Stretching zero-point energy of phosphirane

Consider the 5 bonds to hydrogen of phosphirane (SMILES C1CP1), leaving out all other motion: 1 is P–H (1.432 Å, a = 1.65 Å⁻¹); 2 and 3 are C–H (1.095 Å, a = 1.93 Å⁻¹); 4 and 5 are C–H (1.094 Å, a = 1.93 Å⁻¹). With Δrᵢ a bond's extension and aᵢ its Morse parameter, let xᵢ = aᵢΔrᵢ ∈ ℝ, pᵢ = −i∂/∂xᵢ and yᵢ = 1 − exp(−xᵢ). Wilson's kinetic matrix and B3LYP/def2-SVP force constants, rounded and without couplings under 0.4%, give symmetric matrices g and f. In cm⁻¹, H = p·gp + y·fy, with

p·gp = 47p₁² + 67.5(p₂² + p₃² + p₄² + p₅²) − 4.2(p₂p₄ + p₃p₅),
y·fy = 29400y₁² + 37200(y₂² + y₃²) + 37500(y₄² + y₅²).

Bound its lowest eigenvalue E. All claims are about this model, not about experiment.

Bounds, including any figure marked "at least", are rounded outwards (lower ones down, upper ones up); within lower bounds, ε and d·η/2 are rounded up, and the bonds' energies down, while the full N is shrunk slightly. The percentages below come from the printed numbers.

Uncoupled, each bond would be a Morse oscillator with energy √(gᵢᵢfᵢᵢ) − gᵢᵢ/4, in all 1163.7499 + 2·1567.7385 + 2·1574.1153 = 7447.4575. Since |2gᵢⱼpᵢpⱼ| ≤ ε(gᵢᵢpᵢ² + gⱼⱼpⱼ²) for ε = |gᵢⱼ|/√(gᵢᵢgⱼⱼ), and likewise for f, paying for the cross terms leaves the shares (1, 0.968, 0.968, 0.968, 0.968) of the gᵢᵢ and (1, 1, 1, 1, 1) of the fᵢᵢ. So E ≥ 1163.74 + 2·1542.71 + 2·1548.99 = 7347.14, and with one quantum in bond 1 the next level is at least 9604.14.

Completing a square with any vector field F(x) gives p·gp ≥ div F − F·g⁻¹F. Take F = N(y − η) for a matrix N with diagonal d, so that div F = Σdᵢ(1 − yᵢ), and put η = f⁻¹d/2. What remains is a quadratic form, and

E ≥ tr N − d·η/2 whenever f − Nᵀg⁻¹N ⪰ 0.

For N = diag(1175.4, 1559.6, 1559.6, 1566, 1566) that matrix has the pivots 5.00, 1130, 1130, 10.3, 10.3, and E ≥ 7426.6 − 77.14. The choice N = √(gf) makes the matrix vanish. Its trace is half the sum of the harmonic frequencies 2351.0, 3125.4, 3125.4, 3225.0, 3225.0, which before their rounding is at least 7525.9387. It has d = (1175.50, 1584.42, 1584.42, 1590.80, 1590.80) and η = (0.0200, 0.0213, 0.0213, 0.0212, 0.0212), whose unrounded values give d·η/2 ≤ 79.2337. A rounded version that passes the test exactly is N = [1175.49, 0, 0, 0, 0; 0, 1584.41, 0, −24.8, 0; 0, 0, 1584.41, 0, −24.8; 0, −24.6, 0, 1590.79, 0; 0, 0, −24.6, 0, 1590.79], which gives 7446.657.

From above, take the product of exp(−bᵢ(1 − mᵢ)xᵢ + bᵢyᵢ), with b = (25.01, 23.48, 23.48, 23.57, 23.57) and means ⟨y⟩ = m = (0.02, 0.0213, 0.0213, 0.0212, 0.0212). Its energy is 3684.368 (kinetic) + 3683.867 (variances) + 79.223 (m·fm). Ritz's method multiplies it by polynomials in y. Each distance below is to the best opposite bound, 7446.710595 or 7446.710597, relative to the anharmonic correction 79.2337.

method | bound | distance | time
N diagonal | ≥ 7349.46 | 123% | 20 ms
N on bonds that meet (9 entries) | ≥ 7446.7050 | 0.0071% | 30 ms
N full (25 entries) | ≥ 7446.7050 | 0.0071% | 5 ms
degree 0 (1 function) | ≤ 7447.46 | 0.95% | 30 ms
degree 2 (21 functions) | ≤ 7446.722 | 0.014% | 30 ms
degree 4 (126 functions) | ≤ 7446.710606 | 1.4×10⁻⁵% | 30 ms
degree 6 (462 functions) | ≤ 7446.710597 | 2.5×10⁻⁶% | 40 ms

Temple's inequality, with the variance 0.0006978 at degree 6 and the next level's bound 9604.14, gives E ≥ 7446.710595. That beats the full N. So 7446.710595 ≤ E ≤ 7446.710597 for phosphirane, and the uncoupled value is too high by at least 0.74.

Forcing some entries of N to zero, and maximizing its trace again, shows what the 5 kinds of pair with the largest |NᵢⱼNⱼᵢ| are worth; the loss is the fall in the lower bound. Couplings are relative to the geometric mean of the diagonal, and the correlation of the y's is the Ritz state's.

pairs | bonds | in g | in f | correlation | loss
(2,4) (3,5) | C–H, C–H | −0.031 | 0 | −0.015 | 97
(1,2) (1,3) | P–H, C–H | 0 | 0 | 0.000 | <0.3
(1,4) (1,5) | P–H, C–H | 0 | 0 | 0.000 | <0.3
(2,3) | C–H, C–H | 0 | 0 | 0.000 | <0.3
(2,5) (3,4) | C–H, C–H | 0 | 0 | 0.000 | <0.3

For other masses, recalculate the full N, and the Ritz value at degree 6 with b and m adapted to the new g. A deuteron on bond 1 makes g₁₁ = 24.25 and 7121.2564 ≤ E ≤ 7121.2619. A deuteron on bond 2 makes g₂₂ = 36.37 and 7032.8270 ≤ E ≤ 7032.8335. A deuteron on bond 4 makes g₄₄ = 36.37 and 7031.1307 ≤ E ≤ 7031.1372. In this model deuterium therefore prefers bond 4 (C–H), by at least 1.6 cm⁻¹.

Gaps and ratios use the printed bounds unless stated. Intermediate decimals and uncertified values are each rounded from full precision. The final lower bound is from Temple's inequality. The rounded N that is printed proves less.